Casimir bounds for a Heisenberg magnet in a field on an infinite diamond chain

Site i has spin sᵢ and spin vector Sᵢ (ħ = 1). H is the sum of h over all shifts of the site numbers by multiples of 3. Enclose the ground-state energy per cell, e₀, for
  (a) h = S₁·S₂ + S₁·S₃ + S₂·S₃ + S₂·S₄ + S₃·S₄ − 4(S₁ᶻ + S₂ᶻ + S₃ᶻ), with all spins 3/2
  (b) h = 2S₁·S₂ + 2S₁·S₃ + 2S₂·S₃ + 3S₂·S₄ + 3S₃·S₄ − 25(S₁ᶻ + S₂ᶻ + S₃ᶻ), with all spins 2

Bounds are rounded outwards (lower ones down, upper ones up). Percentages come from the rounded numbers as printed.

(a) Giving each term its own lowest eigenvalue, e₀ ≥ −147/4. Larger blocks can do better, and the addition of angular momenta solves some of them. Translates of a term count as the same term.

Two groups of sites whose spins add up to p and q have, at total spin S, a scalar product of at least [S(S+1) − p(p+1) − q(q+1)]/2. When a block's field μ equals one of its allowed values of S, S(S+1)/2 − μS is least there. Allowing single bonds to take shares of the field, write h as the sum of the left sides in
  S₄·S₂ − (S₂ + S₄)ᶻ ≥ (2 − 2·(15/4))/2 − 1 = −15/4
  S₄·S₃ − (S₃ + S₄)ᶻ ≥ −15/4
  S₁·S₂ − (S₁ + S₂)ᶻ ≥ −15/4
  S₁·S₃ − (S₁ + S₃)ᶻ ≥ −15/4
  S₂·S₃ − 2(S₂ + S₃)ᶻ ≥ (6 − 2·(15/4))/2 − 4 = −19/4
The shared terms add up: −1 − 1 − 1 − 1 = −4 for S₁ᶻ; −1 − 1 − 1·2 = −4 for S₂ᶻ, S₃ᶻ. So e₀ ≥ −79/4 = −19.75.

If the spins of two groups of sites add up to p ≥ q, the scalar product of their spin vectors is at least −q(p + 1). Allowing stars (a site with some of its neighbours), write h as the sum of the left sides in
  (1/2)[S₄·S₂ − 2(S₂ + S₄)ᶻ] ≥ (1/2)[(6 − 2·(15/4))/2 − 4] = −19/8
  (1/2)[S₄·S₃ − 2(S₃ + S₄)ᶻ] ≥ −19/8
  (1/2)[S₁·S₂ − 2(S₁ + S₂)ᶻ] ≥ −19/8
  (1/2)[S₁·S₃ − 2(S₁ + S₃)ᶻ] ≥ −19/8
  S₂·S₃ − 2(S₂ + S₃)ᶻ ≥ −19/4
  (1/2)S₄·(S₂ + S₃ + S₅ + S₆) ≥ −(1/2)·(3/2)·7 = −21/4
Here 1/2 + 1/2 = 1 for S₂·S₄, S₃·S₄, S₁·S₂, S₁·S₃; −(1/2)·2 − (1/2)·2 − (1/2)·2 − (1/2)·2 = −4 for S₁ᶻ; −(1/2)·2 − (1/2)·2 − 1·2 = −4 for S₂ᶻ, S₃ᶻ. So e₀ ≥ −39/2 = −19.5.

Over all pairs of a group with total spin S, Σ Sᵢ·Sⱼ = [S(S+1) − Σ sᵢ(sᵢ+1)]/2. Allowing fully connected groups, write h as the sum of the left sides in
  (3/5)[S₄·(S₂ + S₃) − (5/2)(S₂ + S₃ + S₄)ᶻ] ≥ (3/5)[(35/4 − 15/4 − 12)/2 − 25/4] = −117/20
  (1/5)S₄·(S₂ + S₃ + S₅ + S₆) ≥ −(1/5)·(3/2)·7 = −21/10
  (4/5)[S₁·S₂ + S₁·S₃ + S₂·S₃ − (5/2)(S₁ + S₂ + S₃)ᶻ] ≥ (4/5)[(35/4 − 3·(15/4))/2 − 25/4] = −6
  (1/5)[S₂·S₃ + S₂·S₄ + S₃·S₄ − (5/2)(S₂ + S₃ + S₄)ᶻ] ≥ (1/5)[(35/4 − 3·(15/4))/2 − 25/4] = −3/2
Here 3/5 + 1/5 + 1/5 = 1 for S₂·S₄, S₃·S₄; −(3/5)·(5/2) − (4/5)·(5/2) − (1/5)·(5/2) = −4 for S₁ᶻ, S₂ᶻ, S₃ᶻ; 1/5 + 4/5 = 1 for S₁·S₂, S₁·S₃; 4/5 + 1/5 = 1 for S₂·S₃. So e₀ ≥ −15.45. Allowing bipartite blocks (two groups with every bond between them) gains nothing.

For an upper bound, take the state, repeated every six sites, with
  S₆ + S₈ + S₉ (spin 9/2) and S₇ coupled to spin 3 up, with scalar product −33/4 and ⟨S₆ᶻ⟩ = ⟨S₈ᶻ⟩ = ⟨S₉ᶻ⟩ = 11/8, ⟨S₇ᶻ⟩ = −9/8
  S₄ᶻ = −3/2, S₅ᶻ = 3/2
In a group of sites at its largest spin p, Sᵢ acts as sᵢ/p times the group's spin, and an inner bond gives sᵢsⱼ. The moments follow from a rule: if spins p and q are coupled to total spin S with Sᶻ = S, the first has the mean z component [S(S+1) + p(p+1) − q(q+1)]/(2S + 2). A bond between separate factors of the state gives ⟨Sᵢᶻ⟩⟨Sⱼᶻ⟩. Two cells give e₀ ≤ [−11/4 − 11/4 + 9/4 + (11/8)·(−3/2) + (11/8)·(−3/2) + (−3/2)·(3/2) + (−3/2)·(11/8) + (3/2)·(11/8) + (3/2)·(−9/8) − 11/4 − 4·3]/2 = −417/32 ≤ −13.0312.

Hence −15.45 ≤ e₀ ≤ −13.0312, a gap of 19% of the trial energy's depth below the spectrum's mean (at 0). A ring of 6 sites gives −14.250 (uncertified).

(b) Term by term, e₀ ≥ −222.

Allowing single bonds to take shares of the field, write h as the sum of the left sides in
  (9/8)(−S₂·S₃) ≥ −9/2
  (1/2)[S₄·S₂ − 2(S₂ + S₄)ᶻ] ≥ (1/2)[(6 − 2·6)/2 − 4] = −7/2
  (5/2)[S₄·S₂ − 3(S₂ + S₄)ᶻ] ≥ (5/2)[(12 − 2·6)/2 − 9] = −45/2
  (5/2)[S₄·S₃ − 2(S₃ + S₄)ᶻ] ≥ (5/2)[(6 − 2·6)/2 − 4] = −35/2
  (1/2)[S₄·S₃ − 3(S₃ + S₄)ᶻ] ≥ (1/2)[(12 − 2·6)/2 − 9] = −9/2
  2[S₁·S₂ − 2(S₁ + S₂)ᶻ] ≥ 2[(6 − 2·6)/2 − 4] = −14
  2[S₁·S₃ − 3(S₁ + S₃)ᶻ] ≥ 2[(12 − 2·6)/2 − 9] = −18
  (25/8)[S₂·S₃ − 4(S₂ + S₃)ᶻ] ≥ (25/8)[(20 − 2·6)/2 − 16] = −75/2
Here −9/8 + 25/8 = 2 for S₂·S₃; 1/2 + 5/2 = 3 for S₂·S₄; −(1/2)·2 − (5/2)·3 − (5/2)·2 − (1/2)·3 − 2·2 − 2·3 = −25 for S₁ᶻ; −(1/2)·2 − (5/2)·3 − 2·2 − (25/8)·4 = −25 for S₂ᶻ; 5/2 + 1/2 = 3 for S₃·S₄; −(5/2)·2 − (1/2)·3 − 2·3 − (25/8)·4 = −25 for S₃ᶻ. So e₀ ≥ −122.

Allowing stars, write h as the sum of the left sides in
  2[S₄·S₃ − 3(S₃ + S₄)ᶻ] ≥ −18
  2[S₁·S₂ − 3(S₁ + S₂)ᶻ] ≥ −18
  2[S₂·S₃ − 3(S₂ + S₃)ᶻ] ≥ −18
  S₄·(S₂ + S₃) − 5(S₂ + S₃ + S₄)ᶻ ≥ (30 − 6 − 20)/2 − 25 = −23
  2[S₄·(S₂ + S₆) − 4(S₂ + S₄ + S₆)ᶻ] ≥ 2[(20 − 6 − 20)/2 − 16] = −38
Here 2 + 1 = 3 for S₃·S₄; −2·3 − 2·3 − 1·5 − 2·4 = −25 for S₁ᶻ, S₃ᶻ, S₂ᶻ; 1 + 2 = 3 for S₂·S₄. So e₀ ≥ −115.

Allowing fully connected groups, write h as the sum of the left sides in
  (3/2)[S₄·(S₂ + S₆) − 5(S₂ + S₄ + S₆)ᶻ] ≥ (3/2)[(30 − 6 − 20)/2 − 25] = −69/2
  (3/2)[S₄·(S₃ + S₅) − 5(S₃ + S₄ + S₅)ᶻ] ≥ −69/2
  (1/2)[S₁·S₂ + S₁·S₃ + S₂·S₃ − 5(S₁ + S₂ + S₃)ᶻ] ≥ (1/2)[(30 − 3·6)/2 − 25] = −19/2
  (3/2)[S₂·S₃ + S₂·S₄ + S₃·S₄ − 5(S₂ + S₃ + S₄)ᶻ] ≥ (3/2)[(30 − 3·6)/2 − 25] = −57/2
Here 3/2 + 3/2 = 3 for S₂·S₄, S₃·S₄; 3/2 + 1/2 = 2 for S₁·S₃, S₁·S₂; −(3/2)·5 − (3/2)·5 − (1/2)·5 − (3/2)·5 = −25 for S₁ᶻ, S₂ᶻ, S₃ᶻ; 1/2 + 3/2 = 2 for S₂·S₃. So e₀ ≥ −107. Allowing bipartite blocks gains nothing.

For an upper bound, take coherent spins in a plane that contains the field, with sites 1 to 3 at 300°, 30°, 30° from the field in every cell. Each bond gives its coupling times sᵢsⱼ times a cosine, and each site its field term with sᵢ times a cosine. Leaving out any zeros, ⟨h⟩ = 8 − 50·(1/2) − 50·(√3/2) − 50·(√3/2) = −17 − 50√3 ≤ −103.6025.

Hence −107 ≤ e₀ ≤ −103.6025, a gap of 3.3% of the trial energy's depth below the spectrum's mean (at 0).